Lower bounds from smaller clusters, for charges (+3, −2, +2, −3) of masses (∞, 10, 1, 1)

Four point charges move in continuous three-dimensional space, with H = Σ pᵢ²/2mᵢ + Σᵢ<ⱼ qᵢqⱼ/rᵢⱼ and ħ = 1. Particles 1 to 4 have charges +3, −2, +2, −3 and masses ∞, 10, 1, 1. E is the bottom of the spectrum. Labels such as 12 name groups of particles. Bound E by splitting H.

Bounds are rounded outwards (lower ones down, upper ones up). Gaps, and percentages of them, come from the printed numbers.

If H is split into pieces, E is at least the sum of their ground energies. An attraction −g/r with kinetic energy νk²/2, where the momentum k is conjugate to the separation, has the ground energy −g²/(2ν). An isolated pair has ν = 1/mᵢ + 1/mⱼ:
attracting pairs | g | ν | energy alone
12 | 6 | 0.1 | −180
14 | 9 | 1 | −40.5
23 | 4 | 1.1 | −80/11
34 | 6 | 2 | −9

Drop the repulsions (13, 24) and divide each particle's kinetic energy equally among its attractions. Rounded down, the pairs get ν₁₂ = 0.05; ν₁₄ = 0.5; ν₂₃ = 0.55; ν₃₄ = 1, so E ≥ −½[36/0.05 + 81/0.5 + 16/0.55 + 36/1] ≥ −473.55. Better, particle 2 gives all to 12; 3 gives 0.42 to 23 and 0.58 to 34; 4 gives 0.95 to 14 and 0.05 to 34. Then ν₁₂ = 0.1; ν₁₄ = 0.95; ν₂₃ = 0.42; ν₃₄ = 0.63, and E ≥ −½[36/0.1 + 81/0.95 + 16/0.42 + 36/0.63] ≥ −270.26.

Any combination Σcₙpₙ with cⱼ − cᵢ = 1 (and c₁ = 0) is conjugate to the separation of i and j. A semidefinite program picks
k₁₂ = p₂ + 0.069p₃ + 0.007p₄, ν₁₂ = 0.0997
k₁₄ = 0.177p₃ + p₄, ν₁₄ = 0.894
k₂₃ = −0.014p₂ + 0.986p₃ + 0.092p₄, ν₂₃ = 0.55
k₃₄ = −0.001p₂ − 0.676p₃ + 0.324p₄, ν₃₄ = 0.95
To three decimals, Σνk² is 0.1p₂² + 0.997p₃² + 0.998p₄² − 0.001p₂·p₄, and twice the kinetic energy is 0.1p₂² + p₃² + p₄². Unrounded, the latter minus the former is positive semidefinite. So E ≥ −½[36/0.0997 + 81/0.894 + 16/0.55 + 36/0.95] ≥ −259.34.

A triple can also keep part of a repulsion. Each takes a positive part of the kinetic form, which fixes its three ν (rounded here, with their shares of the isolated values; the rest of each is spent in triples that lack that pair). Its energy is at least inf (hφ)/φ for its Hamiltonian h and any φ > 0 (Barta). Here log φ is a polynomial of 255 terms in compactified distances, and Bernstein expansions verify the infimum. With optimized shares:
124: potential −2.4/r₁₂ − 7.11/r₁₄ + 6/r₂₄, with ν₁₂ = 0.03996 (40%), ν₁₄ = 0.41562 (42%), ν₂₄ = 0.43262 (39%). Its pair 12 alone would have −72.07, and the triple is above −74.009.
123: potential −3.6/r₁₂ − 4/r₂₃ + 3.96/r₁₃, with ν₁₂ = 0.06004 (60%), ν₂₃ = 0.12006 (11%), ν₁₃ = 0.03155 (3.2%). Its pair 12 alone would have −107.9, and the triple is above −108.236.
134: potential −1.89/r₁₄ − 6/r₃₄ + 2.04/r₁₃, with ν₁₄ = 0.5767 (58%), ν₃₄ = 1.9667 (98%), ν₁₃ = 0.7273 (73%). Its pair 34 alone would have −9.152, and the triple is above −9.320.
No attraction goes to 234. So E ≥ −74.009 − 108.236 − 9.320 ≥ −191.57.

From above, 200 correlated Gaussians give E ≤ −190.77, in ball arithmetic. Relative to that energy:
pieces | E ≥ | gap | seconds
pairs, equal shares | −473.55 | 148% | –
pairs, tuned shares | −270.26 | 42% | –
pairs, mixed momenta | −259.34 | 36% | 0.03
triples | −191.57 | 0.42% | 74
Thus −191.57 ≤ E ≤ −190.77, from the row for triples. Triples close 99% of the gap that pairs leave.

The rest is uncertified. The triples' own trial energies add up to −190.91, so up to about 83% of their gap comes from bounding them, and the rest from the splitting. With the repulsions dropped, the best triples would give about −257. In the Gaussian state the repulsion is 11.2 (13) and 17.0 (24), or 41% of the pairs' gap of 68.57. Each triple's mean in that state exceeds its bound. The last column is the loss, relative to |E|, of the best splitting without that triple and its copies.
triple | mean | excess, over all copies | loss without it
124 | −73.628 | 0.381 | 17%
123 | −107.910 | 0.326 | 3.6%
134 | −9.235 | 0.085 | 2.7%

The relaxations' optimal ⟨1/r⟩, beside the Gaussian state's:
pairs | coupling | pairs' optimum | triples' optimum | Gaussians
12 | −6 | 60.2 | 60 | 60.0
13 | +6 | dropped | 1.9 | 1.86
14 | −9 | 10.1 | 3.0 | 2.86
23 | −4 | 7.27 | 1.9 | 1.86
24 | +6 | dropped | 3.0 | 2.84
34 | −6 | 6.32 | 2.8 | 2.79